The spectral gap from a supersymmetric partner

(a) On the line let W = 3x³/2 + 3x²/2 + x/4 and H₋ = −d²/dx² + W² − W′. Bound the gap Δ above its ground state.
(b) As in (a), with W = 3x³/2 + 3x²/2 + 3x/2.
(c) As in (a), with W = 3x³/2 + 3x²/2 + 3x.

Bounds are rounded outwards (lower ones down, upper ones up). Percentages come from the rounded numbers as printed.

(a) With Q = d/dx + W, H₋ = Q†Q annihilates the normalizable exp(−∫W). QQ† has the same spectrum without that zero, so Δ is the lowest level of H = QQ† = −d²/dx² + V, with V = W² + W′. Here V = 9x⁶/4 + 9x⁵/2 + 3x⁴ + 3x³/4 + 73x²/16 + 3x + 1/4.

The Bakry–Émery bound Δ ≥ inf 2W′ says nothing, as 2W′ = 9x² + 6x + 1/2 gets down to about −0.50.

For real w(x), integrating ‖ψ′ + wψ‖² by parts gives H = A†A + U, with A = d/dx + w and U = V + w′ − w². As A†A ≥ 0, Δ ≥ inf U, and a number lies under U if the difference can be written with no negative term.

With w = ax, U = 9x⁶/4 + 9x⁵/2 + 3x⁴ + 3x³/4 + (73/16 − a²)x² + 3x + a + 1/4, and inf U is largest near a = 1.41. For w = x,
  w′ = 1 and w² = x²
  U = 9x⁶/4 + 9x⁵/2 + 3x⁴ + 3x³/4 + 57x²/16 + 3x + 5/4
  U − 3/5 = (45/13)(x + 13/30)² + (9/4)x²(x² + x + 1/6)² + x²/26 ≥ 0
so Δ ≥ 3/5 = 0.6.

With w = bx + a, U = 9x⁶/4 + 9x⁵/2 + 3x⁴ + 3x³/4 + (73/16 − b²)x² + (3 − 2ab)x − a² + b + 1/4, and inf U is largest near a = 0.715 and b = 2.14. For w = 21x/10 + 7/10,
  w′ = 21/10 and w² = 441x²/100 + 147x/50 + 49/100
  U = 9x⁶/4 + 9x⁵/2 + 3x⁴ + 3x³/4 + 61x²/400 + 3x/50 + 93/50
  U − 37/20 = (9/100)(x + 1/3)² + (9/4)x²(x² + x + 1/6)² ≥ 0
so Δ ≥ 37/20 = 1.85.

No orthogonality is needed for an upper bound on the partner. Take ψ = φ = e^(−5(x + 1/3)²/4), so that ψ′/φ = −5x/2 − 5/6. Averaging over the normalized φ², x is Gaussian with mean −1/3 and variance 1/5, so ⟨x⟩ = −1/3, ⟨x²⟩ = 14/45, ⟨x³⟩ = −32/135, ⟨x⁴⟩ = 538/2025, ⟨x⁵⟩ = −338/1215 and ⟨x⁶⟩ = 6532/18225. Then
  kinetic = ⟨25x²/4 + 25x/6 + 25/36⟩ = 35/18 − 25/18 + 25/36 = 5/4
  potential = ⟨9x⁶/4 + 9x⁵/2 + 3x⁴ + 3x³/4 + 73x²/16 + 3x + 1/4⟩ = 1633/2025 − 169/135 + 538/675 − 8/45 + 511/360 − 1 + 1/4 = 13661/16200
and Δ ≤ 5/4 + 13661/16200 = 33911/16200 < 2.094.

So 1.850 ≤ Δ ≤ 2.094, a gap of 12% of Δ itself. Numerically (uncertified) Δ ≈ 2.0582. On the same scale the lower bounds 0.600 and 1.850 miss it by 71% and 10%, and the upper by 1.7%.

(b) Here V = 9x⁶/4 + 9x⁵/2 + 27x⁴/4 + 9x³/2 + 27x²/4 + 3x + 3/2.

As H = H₋ + 2W′ and
  2W′ − 2 = 9x² + 6x + 1 = 9(x + 1/3)² ≥ 0
the Bakry–Émery bound is Δ ≥ 2.

With w = ax, U = 9x⁶/4 + 9x⁵/2 + 27x⁴/4 + 9x³/2 + (27/4 − a²)x² + 3x + a + 3/2, and inf U is largest near a = 1.74. For w = 2x,
  w′ = 2 and w² = 4x²
  U = 9x⁶/4 + 9x⁵/2 + 27x⁴/4 + 9x³/2 + 11x²/4 + 3x + 7/2
  U − 9/4 = (9/4)x⁴(x + 1)² + (x + 2/3)²[(9/2)(x − 1/6)² + 21/8] + 1/36 ≥ 0
so Δ ≥ 9/4 = 2.25.

With w = bx + a, U = 9x⁶/4 + 9x⁵/2 + 27x⁴/4 + 9x³/2 + (27/4 − b²)x² + (3 − 2ab)x − a² + b + 3/2, and inf U is largest near a = 0.678 and b = 2.61. For w = 53x/20 + 7/10,
  w′ = 53/20 and w² = 2809x²/400 + 371x/100 + 49/100
  U = 9x⁶/4 + 9x⁵/2 + 27x⁴/4 + 9x³/2 − 109x²/400 − 71x/100 + 183/50
  U − 88/25 = (9/4)x⁴(x + 1)² + (9/2)(x² + x/2 − 1/6)² + (2/75)(x + 3/4)² + 91x²/1200 ≥ 0
so Δ ≥ 88/25 = 3.52.

Take ψ = φ = e^(−8(x + 1/4)²/5), so that ψ′/φ = −16x/5 − 4/5. Averaging over the normalized φ², x is Gaussian with mean −1/4 and variance 5/32, so ⟨x⟩ = −1/4, ⟨x²⟩ = 7/32, ⟨x³⟩ = −17/128, ⟨x⁴⟩ = 139/1024, ⟨x⁵⟩ = −479/4096 and ⟨x⁶⟩ = 4433/32768. Then
  kinetic = ⟨256x²/25 + 128x/25 + 16/25⟩ = 56/25 − 32/25 + 16/25 = 8/5
  potential = ⟨9x⁶/4 + 9x⁵/2 + 27x⁴/4 + 9x³/2 + 27x²/4 + 3x + 3/2⟩ = 39897/131072 − 4311/8192 + 3753/4096 − 153/256 + 189/128 − 3/4 + 3/2 = 304521/131072
and Δ ≤ 8/5 + 304521/131072 < 3.924.

So 3.520 ≤ Δ ≤ 3.924, a gap of 10% of Δ itself. Numerically (uncertified) Δ ≈ 3.8934. On the same scale the lower bounds 2.000, 2.250 and 3.520 miss it by 49%, 42% and 9.6%, and the upper by 0.79%.

(c) Here V = 9x⁶/4 + 9x⁵/2 + 45x⁴/4 + 9x³ + 27x²/2 + 3x + 3.

As H = H₋ + 2W′ and
  2W′ − 5 = 9x² + 6x + 1 = 9(x + 1/3)² ≥ 0
the Bakry–Émery bound is Δ ≥ 5.

With w = bx + a, U = 9x⁶/4 + 9x⁵/2 + 45x⁴/4 + 9x³ + (27/2 − b²)x² + (3 − 2ab)x − a² + b + 3, and inf U is largest near a = 0.524 and b = 3.59. For w = 7x/2 + 1/2,
  w′ = 7/2 and w² = 49x²/4 + 7x/2 + 1/4
  U = 9x⁶/4 + 9x⁵/2 + 45x⁴/4 + 9x³ + 5x²/4 − x/2 + 25/4
  U − 31/5 = (9/4)x⁴(x + 1)² + (x − 1/10)²[9(x + 3/5)² + 9/200] + (7/200)(x + 7/10)² ≥ 0
so Δ ≥ 31/5 = 6.2.

Take ψ = φ = e^(−9(x + 1/6)²/4), so that ψ′/φ = −9x/2 − 3/4. Averaging over the normalized φ², x is Gaussian with mean −1/6 and variance 1/9, so ⟨x⟩ = −1/6, ⟨x²⟩ = 5/36, ⟨x³⟩ = −13/216, ⟨x⁴⟩ = 73/1296, ⟨x⁵⟩ = −281/7776 and ⟨x⁶⟩ = 1741/46656. Then
  kinetic = ⟨81x²/4 + 27x/4 + 9/16⟩ = 45/16 − 9/8 + 9/16 = 9/4
  potential = ⟨9x⁶/4 + 9x⁵/2 + 45x⁴/4 + 9x³ + 27x²/2 + 3x + 3⟩ = 1741/20736 − 281/1728 + 365/576 − 13/24 + 15/8 − 1/2 + 3 = 90997/20736
and Δ ≤ 9/4 + 90997/20736 < 6.64.

So 6.20 ≤ Δ ≤ 6.64, a gap of 6.7% of Δ itself. Numerically (uncertified) Δ ≈ 6.606. On the same scale the lower bounds 5.00 and 6.20 miss it by 24% and 6.1%, and the upper by 0.51%.